Certified correlations of the spin-(3/2, ½, ½) Heisenberg diamond chain with bonds between its nodes

Each cell n ∈ ℤ has spins aₙ, bₙ and cₙ of lengths 3/2, ½ and ½ (ħ = 1), and

H = Σₙ [aₙ·bₙ + aₙ·cₙ + bₙ·aₙ₊₁ + cₙ·aₙ₊₁ + 0.5 (bₙ·cₙ + aₙ·aₙ₊₁)].

Bound the mean of O = aₙ·bₙ₊₁, averaged over n, in every ground state, and then other correlations.

Bounds, including those on probabilities, are rounded outwards (lower ones down, upper ones up). Widths and probabilities come from the printed bounds.

The spectrum of O runs from −1.25 to 0.75. A matrix-product state of bond dimension χ = 48 has energy at most U = −3.0672 per cell. A ground state of H is a trial state for H + tΣₙO, so if that operator's energy is at least L(t), then t⟨O⟩ ≥ L(t) − U.

Averaged over translations, any state's density matrix on the consecutive sites c₁, a₂, b₂, c₂, a₃, b₃, c₃, a₄, b₄ (written c₁…b₄) has equal marginals on its first and last six spins. Minimizing the energy over all such matrices, at round values of t picked with hindsight from the optimization below, gives:

t | L(t) | ⟨O⟩
−0.2 | −3.1351 | ≤ 0.340
−0.1 | −3.0983 | ≤ 0.311
−0.05 | −3.0918 | ≤ 0.492
0.1 | −3.1041 | ≥ −0.369
0.2 | −3.1330 | ≥ −0.329
0.5 | −3.278 | ≥ −0.422

With t optimized for each side (in places only coarsely), and shown rounded, the interval closes as follows. Each row rests on separate certificates, which are not printed. At infinite t, H drops out, which leaves a bound on O alone, such as an end of its spectrum. Widths are fractions of the operator's spectral range.

best cluster tried of each length, by L(0) | L(0) | best t found (lower, upper) | ⟨O⟩ | width | time
a₁…b₂ | −3.25001 | 1.62, −∞ | −1.209 to 0.75 | 98% | 0.2 s
a₁…c₂ | −3.25001 | 1.62, −1.383 | −1.209 to 0.728 | 97% | 0.2 s
a₁…a₃ | −3.106 | 0.335, −0.175 | −0.474 to 0.472 | 47% | 0.6 s
a₁…b₃ | −3.098 | 0.2008, −0.146 | −0.363 to 0.368 | 37% | 1 s
c₁…b₄ | −3.091 | 0.171, −0.1227 | −0.329 to 0.300 | 31% | 17 s

Without any U, c₁…b₄ allows −1.25 to 0.75; with U = −1.99999 (χ = 1), −1.234 to 0.75; with U = −2.695 (χ = 2), −0.941 to 0.75; with U = −2.955 (χ = 4), −0.643 to 0.673; with U = −3.051 (χ = 8), −0.403 to 0.416.

The same method bounds other means. The last two columns, from the density matrix that gives L(0) and from the trial state, are uncertified.

operator | spectral range | proved on c₁…b₄ | width | at L(0) | trial state
aₙ·bₙ | 2 | −0.946 to −0.471 | 24% | −0.721 | −0.737
bₙ·cₙ | 1 | 0.229 to 0.25 | 2.1% | 0.250 | 0.250
aₙ·aₙ₊₁ | 6 | −0.922 to −0.171 | 13% | −0.632 | −0.486
cₙ·bₙ₊₁ | 1 | 0.018 to 0.197 | 18% | 0.123 | 0.116
aₙ·bₙ₊₁ | 2 | −0.329 to 0.300 | 31% | −0.031 | −0.001
cₙ·bₙ₊₂ | 1 | −0.147 to 0.175 | 32% | 0.011 | 0.004
aₙ·aₙ₊₂ | 6 | −1.314 to 1.511 | 47% | 0.454 | 0.293
aₙ·bₙ₊₂ | 2 | −0.841 to 0.493 | 67% | 0.048 | −0.020

These averages over n have consequences. The spins aₙ and bₙ add up to 1 with mean probability 61.0 to 84.8%. The term 0.5 bₙ·cₙ has a positive mean energy, at least 0.114. The signs of ⟨aₙ·bₙ₊₁⟩, ⟨cₙ·bₙ₊₂⟩, ⟨aₙ·aₙ₊₂⟩ and ⟨aₙ·bₙ₊₂⟩ stay open.